The equation of state of the ionic t–V model on the chain of linked triangles

Spinless fermions move on an infinite one-dimensional lattice with sites A, B and C in each cell. Each cell's bonds, with the far end's cell offset in brackets, are of three types:
  α (in triangles): A–B, B–C
  β (in triangles): A–C
  γ (links): C–A(1)
Coordination numbers are 3 for A and C, and 2 for B.

  H = Σ_bonds [−t T_ij + V n_i n_j] + Σ_sites ε n_i,

with T_ij = c†_i c_j + h.c. and n_i = c†_i c_i. Here t = 1 and V = 4; ε = 2 on A and C; ε = −2 on B. Let e(n) be the ground-state energy per site at n fermions per site. What do bounds on it prove about the chemical potential, the charge gap at n = 1/3 and phase separation?

Bounds are rounded outwards (lower ones down, upper ones up), the lines' intercepts down and trial values Φ up. Percentages come from the printed numbers.

Lower bounds come from Anderson's argument. In a symmetry-averaged state equivalent terms have equal means, so one cell of H − μ Σ n_i has the same mean as any cluster operator h with the same total coefficient for each type of term. That mean is at least the lowest level of h over all particle numbers. The equivalent sites are A ~ C. The coefficients are optimized on the sites A0 B0 C0 A1 B1 C1, and then on A0 B0 C0 A1 B1 C1 A2 B2 C2 A3 B3 C3 A4, in 2 s a point. Sites are named by position, so B1 is site B of cell 1. Upper bounds are from matrix-product states of bond dimension up to 56. The gap between the two is given relative to the energy that the upper bound gains over uncorrelated sites, filled at random so as to minimize just the on-site terms.

At n = 1/3, with sites numbered from 1 as listed, the coefficients on six sites, at μ = −2.389, round to
  h = 0.231(T_12 + T_56)/2 − 2.231(T_23 + T_45)/2 − (T_13 + T_46)/2 − T_34 − 0.054(n_1 n_2 + n_5 n_6)/2 + 8.054(n_2 n_3 + n_4 n_5)/2 + 4(n_1 n_3 + n_4 n_6)/2 + 4 n_3 n_4 − 0.007(n_1 + n_6)/2 + 8.785(n_3 + n_4)/2 + 0.389(n_2 + n_5)/2.
With 0, 1, 2, … fermions the lowest levels are about 0.00, −0.172, −0.175, −0.155, −0.12, 9.62, 25.17. The proved minimum gives e ≥ [−0.1749 − 2.389]/3 ≥ −0.8547. A separate certificate, not shown, has less rounded coefficients, and its own minimum over all particle numbers gives −0.8546.

The table's other lower bounds, including all those on 13 sites, come from separate certificates that are not shown. Unless stated otherwise, what follows uses the better lower bound in each row. Each certificate holds at every density, as a line of slope μ below e(n).
n | lower bound, 6 sites | lower bound, 13 sites | upper bound | uncorrelated sites | gap | the better bound's line
1/9 | −0.3036 | −0.3015 | −0.3004 | −0.2222 | 1.4% | −0.0073 − 2.648n
1/6 | −0.4554 | −0.4470 | −0.4452 | −0.3333 | 1.6% | −0.0239 − 2.539n
1/3 | −0.8546 | −0.8544 | −0.8543 | −0.6667 | 0.053% | −1.1034 + 0.747n
4/9 | −0.3303 | −0.3174 | −0.3124 | 0.0741 | 1.3% | −2.5459 + 5.014n
1/2 | −0.0656 | −0.0286 | −0.0208 | 0.5000 | 1.5% | −2.7716 + 5.486n
2/3 | 1.0745 | 1.1454 | 1.1537 | 2.0000 | 0.98% | −5.602 + 10.121n
7/9 | 2.5201 | 2.5525 | 2.5640 | 3.1852 | 1.9% | −8.583 + 14.317n
5/6 | 3.3333 | 3.3716 | 3.3788 | 3.8333 | 1.6% | −9.2018 + 15.088n
8/9 | 4.2222 | 4.2307 | 4.2343 | 4.5185 | 1.3% | −9.7213 + 15.696n
Exactly, e(0) = 0 and e(1) = 6.

Since e is convex, its slopes on either side of n lie between those of any chords to a lower and a higher density. The best chords give:
  n = 1/9: μ ≥ (−0.3015 − 0)/(1/9) ≥ −2.72 and μ ≤ (−0.4452 + 0.3015)/(1/18) ≤ −2.58
  n = 1/6: μ ≥ (−0.4470 + 0.3004)/(1/18) ≥ −2.64 and μ ≤ (−0.8543 + 0.4470)/(1/6) ≤ −2.44
  n = 1/3: μ ≥ (−0.8544 + 0.4452)/(1/6) ≥ −2.46 and μ ≤ (−0.3124 + 0.8544)/(1/9) ≤ 4.88
  n = 4/9: μ ≥ (−0.3174 + 0.8543)/(1/9) ≥ 4.83 and μ ≤ (−0.0208 + 0.3174)/(1/18) ≤ 5.34
  n = 1/2: μ ≥ (−0.0286 + 0.3124)/(1/18) ≥ 5.10 and μ ≤ (1.1537 + 0.0286)/(1/6) ≤ 7.10
  n = 2/3: μ ≥ (1.1454 + 0.0208)/(1/6) ≥ 6.99 and μ ≤ (2.5640 − 1.1454)/(1/9) ≤ 12.77
  n = 7/9: μ ≥ (2.5525 − 1.1537)/(1/9) ≥ 12.58 and μ ≤ (3.3788 − 2.5525)/(1/18) ≤ 14.88
  n = 5/6: μ ≥ (3.3716 − 2.5640)/(1/18) ≥ 14.53 and μ ≤ (4.2343 − 3.3716)/(1/18) ≤ 15.53
  n = 8/9: μ ≥ (4.2307 − 3.3788)/(1/18) ≥ 15.33 and μ ≤ (6 − 4.2307)/(1/9) ≤ 15.93
The charge gap at n = 1/3, the jump of the slope, is at most 4.88 + 2.46 = 7.34. Chords cannot show that it is positive.

If two densities coexist, e is linear between them. That rules out these pairs, and any that enclose them:
  0 and 1/6: mixed with weights 1/3 and 2/3, they have energy at least −0.2980, but e(1/9) ≤ −0.3004;
  1/9 and 1/3: mixed with weights 3/4 and 1/4, they have energy at least −0.4398, but e(1/6) ≤ −0.4452;
  1/6 and 4/9: mixed with weights 2/5 and 3/5, they have energy at least −0.3693, but e(1/3) ≤ −0.8543;
  1/3 and 1/2: mixed with weights 1/3 and 2/3, they have energy at least −0.3039, but e(4/9) ≤ −0.3124;
  4/9 and 2/3: mixed with weights 3/4 and 1/4, they have energy at least 0.0483, but e(1/2) ≤ −0.0208;
  1/2 and 7/9: mixed with weights 2/5 and 3/5, they have energy at least 1.5200, but e(2/3) ≤ 1.1537;
  2/3 and 5/6: mixed with weights 1/3 and 2/3, they have energy at least 2.6295, but e(7/9) ≤ 2.5640;
  7/9 and 8/9: mixed with weights 1/2 and 1/2, they have energy at least 3.3916, but e(5/6) ≤ 3.3788;
  5/6 and 1: mixed with weights 2/3 and 1/3, they have energy at least 4.2477, but e(8/9) ≤ 4.2343.

At a given μ the density minimizes e − μn. A line a + sn and a trial value Φ of e − μn then require a + (s − μ)n ≤ Φ.
  At μ = 1 the state with n = 1/3 reaches −1.1876, so n ≥ (−1.1876 + 1.1034)/(0.747 − 1) ≥ 0.33 and n ≤ (−1.1876 + 2.5459)/(5.014 − 1) ≤ 0.34.
  At μ = 4.5 the state with n = 1/3 reaches −2.3543, so n ≥ (−2.3543 + 1.1034)/(0.747 − 4.5) ≥ 0.33 and n ≤ (−2.3543 + 2.5459)/(5.014 − 4.5) ≤ 0.38.
  At μ = 8.5 the state with n = 2/3 reaches −4.5129, so n ≥ (−4.5129 + 2.7716)/(5.486 − 8.5) ≥ 0.57 and n ≤ (−4.5129 + 5.6020)/(10.121 − 8.5) ≤ 0.68.
  At μ = 12 the state with n = 2/3 reaches −6.8463, so n ≥ (−6.8463 + 5.6020)/(10.121 − 12) ≥ 0.66 and n ≤ (−6.8463 + 8.5830)/(14.317 − 12) ≤ 0.75.